Proving the ground-state spin of a ligand-bridged pair of spin-3/2 ions, with an extra electron as the crystal field varies

The cluster has seven orbitals and nine electrons, with model parameters in eV:
- ions A and B: orbitals d₁, d₂ and d₃ at ε = −4.6; U = 4, J = 0.6
- ligand L: orbital p at ε = 0; no interaction
Each atom has Σ εᵢnᵢ + U Σ nᵢ↑nᵢ↓, plus Kanamori's (U − 5J/2)nᵢnⱼ − 2J Sᵢ·Sⱼ + J(c†ᵢ↑c†ᵢ↓cⱼ↓cⱼ↑ + h.c.) for each pair of its orbitals. The hopping −t Σσ (c†ᵢσ cⱼσ + h.c.) has t = 0.6 for A(d₁)–L(p) and B(d₁)–L(p).

Let H(λ) be this Hamiltonian with λ eV added to the levels of A(d₃) and B(d₃). E(S) is the finite model's lowest energy with nine electrons and total spin S. Which spin is lowest at each point of 1 ≤ λ ≤ 4?

Lower bounds are rounded down, intervals where the spin is proved are rounded inwards, and those that contain a crossing outwards. Percentages come from the printed intervals.

Values on a grid prove nothing in between, but each E is a minimum of functions linear in λ, and so is concave. It therefore lies above the chord through any two lower bounds, between their points, and below the straight line ⟨H(λ)⟩ of any one trial state, whose slope is that state's occupation of the raised orbitals. The lower bounds below come from verified Cholesky factorizations (the numbers of multiplets are 490 for S = 1/2, 224 for S = 3/2 and 21 for S = 5/2; 0.5 s in all), and the lines from the lowest state at each point, rounded upwards.

λ | E(1/2) ≥ | line above E(1/2) | E(3/2) ≥ | line above E(3/2) | E(5/2) ≥ | line above E(5/2)
1 | −7.5245 | −9.5244 + 2.0001λ | −7.5227 | −9.5226 + 2.0001λ | −7.5401 | −9.54 + 2.0001λ
1.5 | −6.5245 | −9.5244 + 2.0001λ | −6.5227 | −9.5226 + 2.0001λ | −6.5401 | −9.54 + 2.0001λ
1.6 | −6.3245 | −9.5244 + 2.0001λ | −6.3227 | −9.5226 + 2.0001λ | −6.3401 | −9.54 + 2.0001λ
1.65 | −6.2245 | −9.5244 + 2.0001λ | −6.2227 | −9.5226 + 2.0001λ | −6.2401 | −9.54 + 2.0001λ
1.68 | −6.1645 | −9.5244 + 2.0001λ | −6.1740 | −7.9922 + 1.0824λ | −6.1801 | −9.54 + 2.0001λ
2 | −5.5991 | −5.808 + 0.1045λ | −5.8310 | −7.9562 + 1.0627λ | −5.5401 | −9.54 + 2.0001λ
2.24 | −5.5764 | −5.7689 + 0.086λ | −5.5773 | −7.9339 + 1.0522λ | −5.0601 | −9.54 + 2.0001λ
4 | −5.4866 | −5.6071 + 0.0302λ | −3.7618 | −7.8376 + 1.019λ | −1.5401 | −9.54 + 2.0001λ

The lines above E(3/2) from λ = 2 and 2.24 meet at λ ≈ 2.1238, at a height of −5.6992. The nearest rival chord, under E(1/2), is at −5.5874 there and clears both ends too, so S = 3/2 on that whole interval. Between λ = 1.68 and 2, the chord under E(3/2) minus the line −9.54 + 2.0001λ above E(5/2) goes from 0.005832 to −0.2912, which gives S = 5/2 from 1.68 up to 1.68628. Between λ = 2 and 1.68, the chord under E(5/2) minus the line −7.9562 + 1.0627λ above E(3/2) goes from 0.2907 to −0.009236, which gives S = 3/2 from 2 down to 1.690. Between λ = 4 and 2.24, the chord under E(3/2) minus the line −5.6071 + 0.0302λ above E(1/2) goes from 1.7245 to −0.037848, which gives S = 1/2 from 4 down to 2.278. The points were chosen one at a time, each near the middle of a long stretch that was still open. Using every interval's chords and the lines from its two ends, they decide this much:

point added | proved | share of the range left open
1 and 4 | S = 5/2 on (1, 1.01); S = 1/2 on (2.6, 4) | 53%
2 | S = 5/2 on (1, 1.05); S = 3/2 on (1.74, 2.23); S = 1/2 on (2.25, 4) | 24%
1.5 | S = 5/2 on (1, 1.52); S = 3/2 on (1.71, 2.23); S = 1/2 on (2.25, 4) | 7.0%
1.6 | S = 5/2 on (1, 1.62); S = 3/2 on (1.7, 2.23); S = 1/2 on (2.25, 4) | 3.3%
1.65 | S = 5/2 on (1, 1.669); S = 3/2 on (1.69, 2.23); S = 1/2 on (2.25, 4) | 1.4%
1.68 | S = 5/2 on (1, 1.686); S = 3/2 on (1.687, 2.23); S = 1/2 on (2.25, 4) | 0.70%
2.24 | S = 5/2 on (1, 1.68628); S = 3/2 on (1.68691, 2.24057); S = 1/2 on (2.2411, 4) | 0.039%

The sextet and the quartet cross somewhere in 1.68628 ≤ λ ≤ 1.68691. At λ = 1.68 their lines' slopes are 2.0001 and 1.0824, so raising λ favours the quartet. The quartet and the doublet cross somewhere in 2.24057 ≤ λ ≤ 2.24110. At λ = 2.24 their lines' slopes are 1.0522 and 0.086, so raising λ favours the doublet.